The kinetic energy of H₃CZnH from energy bounds alone

H₃CZnH has C–Zn–H′ in that order along the threefold axis z, and one H in the yz plane. It has C–H = 1.10 Å, C–Zn = 1.95 Å, Zn–H′ = 1.55 Å and ∠HCZn = 111°. Ĥ is the Coulomb Hamiltonian of 8 electrons (32 more are frozen) in 7 orbitals: 5e⁴ 9a₁² 10a₁² of Hartree–Fock (RHF) in cc-pVDZ, and the span of their 3 most occupied MP2 natural virtuals. Its rounded integrals define a finite-basis problem, not the continuum one. Energies are in mEh, with totals counted from E(RHF) = −1818.011 Eh. The Fock levels are 5e −523 (54% on C), 9a₁ −445 (49% on Zn), 10a₁ −375 (48% on C), 11a₁ 451 (54% on Zn) and 6e 611 (55% on H). Percentages are uncertified weights of orbitals on sets of like atoms and, below, of vectors in excitations i → a of the RHF determinant (only the largest are listed).

ψ is the lowest of 260 ¹A′ states (in Cs), and A is the kinetic energy, ½Σp² over the 8 active electrons (in Eh). Operators are projected on these states. Enclose ⟨A⟩ in ψ from the concavity of the lowest energy of Ĥ + λA, using a sharp floor under the second level and these trial states, found anew at each λ in fixed orbitals: configuration interaction truncated by excitation rank. Bounds are rounded outwards. Widths are taken from the printed bounds; other table entries, intermediate steps and diagnostics use unrounded values.

As exceptions, the worked example's bounds on ⟨A⟩, its δ, each λ* and ratios quoted in the text come from the printed numbers. The Ritz bound U is rounded up, and Temple's L down.

Shell by shell, RHF gives 4×1.019 (5e) + 2×1.424 (9a₁) + 2×1.167 (10a₁) ≈ 9.26. A's spectrum lies between A₋ = 7.9 and A₊ = 17.85. With ψ as a trial state, the lowest ¹A′ level of Ĥ + λ(A − 9.3) obeys E₀(λ) ≤ E₀(0) + λ(⟨A⟩ − 9.3). So ⟨A⟩ is enclosed by a Ritz bound U ≥ E₀(0) and Temple's L = E − σ²/(β − E) ≤ E₀(±λ), where E and σ are a trial state's mean energy and spread. β is the second level (at λ = 0, 81% 10a₁ → 11a₁) rounded down, and is proved by an untimed Cholesky factorization after lifting the lowest state. λ is in mEh per Eh.

CISDT (134 functions) has U = −40.15. At λ = 50, L = −42.578 − 42.423²/(605 + 42.578) ≈ −45.36, so ⟨A⟩ ≥ 9.3 + (−45.36 + 40.15)/50 ≈ 9.19. At λ = −50, L = −45.251 − 53.490²/(477 + 45.251) ≈ −50.73, so ⟨A⟩ ≤ 9.3 + (−40.15 + 50.73)/50 ≈ 9.52.
λ | E | σ | β | L | ⟨A⟩
−200 | −115.96 | 44.7 | 208 | −122.14 | ≤ 9.71
−100 | −58.86 | 54.2 | 397 | −65.30 | ≤ 9.56
−50 | −45.25 | 53.5 | 477 | −50.73 | ≤ 9.52
−20 | −41.23 | 51.3 | 520 | −45.93 | ≤ 9.59
−10 | −40.54 | 50.3 | 534 | −44.95 | ≤ 9.78
0 | −40.15 | 49.2 | 547 | −44.28 | –
10 | −40.06 | 48.0 | 559 | −43.92 | ≥ 8.92
20 | −40.27 | 46.7 | 572 | −43.84 | ≥ 9.11
50 | −42.58 | 42.4 | 605 | −45.36 | ≥ 9.19
100 | −51.66 | 34.2 | 648 | −53.34 | ≥ 9.16
200 | −86.85 | 18.7 | 676 | −87.32 | ≥ 9.06

Summed over excited states, the uncertified curvature −E₀″(0) is χ = 2×0.222²/588 (81% 10a₁ → 11a₁) + 2×0.186²/639 (83% 9a₁ → 11a₁) + 2×1.09²/952 (85% 5e → 6e) + 2×0.264²/1060 (69% 10a₁² → 11a₁²) + … ≈ 0.00300. If the uncertainty δ = U − L(0) = 4.13 and χ stayed constant, ±λ would give a width of 2δ/λ + χλ, which is least, 0.31, at λ* = √(8.26/0.00300) ≈ 52. Of the actual 0.33, rounding aside, about 48% comes from curvature, 42% from the errors of L and the rest from the error of U. Upper bounds E cannot replace L: doing so at λ = ±2 would claim [9.3206, 9.3266], and miss the true 9.3284.

For each trial space, trying round λ in a range set by λ*, the excitation gap and A's spread, and with the width in units of 0.0719, the distance from RHF's 9.2565 to the uncertified true 9.3284:
trial | dimension | ms each | δ | λ* | best λ tried | lower | upper | width
RHF | 1 | <0.1 | 120 | 280 | 200, −100 | 8.2 | 11.5 | 46
CISD | 51 | 0.4 | 4.7 | 56 | ±50 | 9.14 | 9.53 | 5.4
CISDT | 134 | 0.9 | 4.1 | 52 | ±50 | 9.19 | 9.52 | 4.6
CISDTQ | 222 | 2 | 0.065 | 6.6 | ±5 | 9.307 | 9.349 | 0.58
CISDTQ5 | 253 | 3 | 0.024 | 4.0 | ±5 | 9.316 | 9.342 | 0.36

From CISDT to CISDTQ5, δ shrinks 170-fold and the width 13-fold. The RHF value, 9.2565, is first excluded by CISDTQ, and CISDTQ5 proves that correlation in this space raises ⟨A⟩ by 0.059 to 0.086 Eh. Of the uncertified shift, 0.0719, changes of occupation (chiefly 5e −0.031, 9a₁ −0.004, 10a₁ −0.017, 11a₁ +0.019 and 6e +0.033) supply 0.0622. The other 0.0097 is off-diagonal, A_pq times the density matrix, with its largest terms from 5e–6e (4×0.553×0.00914 ≈ 0.020), 9a₁–11a₁ (2×0.340×(−0.0108) ≈ −0.0073) and 9a₁–10a₁ (2×0.263×(−0.00635) ≈ −0.0033).

Varying C–Zn, with new orbitals but λ kept near its best value above, CISDTQ5 gives:
C–Zn | RHF value | β − U | δ | λ | lower | upper
1.70 Å | 11.109 | 636 | 0.015 | ±2 | 11.145 | 11.172
1.95 Å | 9.257 | 588 | 0.024 | ±5 | 9.316 | 9.342
2.30 Å | 8.208 | 477 | 0.050 | ±5 | 8.290 | 8.324
2.60 Å | 7.854 | 394 | 0.088 | ±10 | 7.951 | 7.999
3.10 Å | 7.62 | 301 | 0.20 | ±10 | 7.748 | 7.825

So ⟨A⟩ falls at each step from 1.70 Å to 3.10 Å.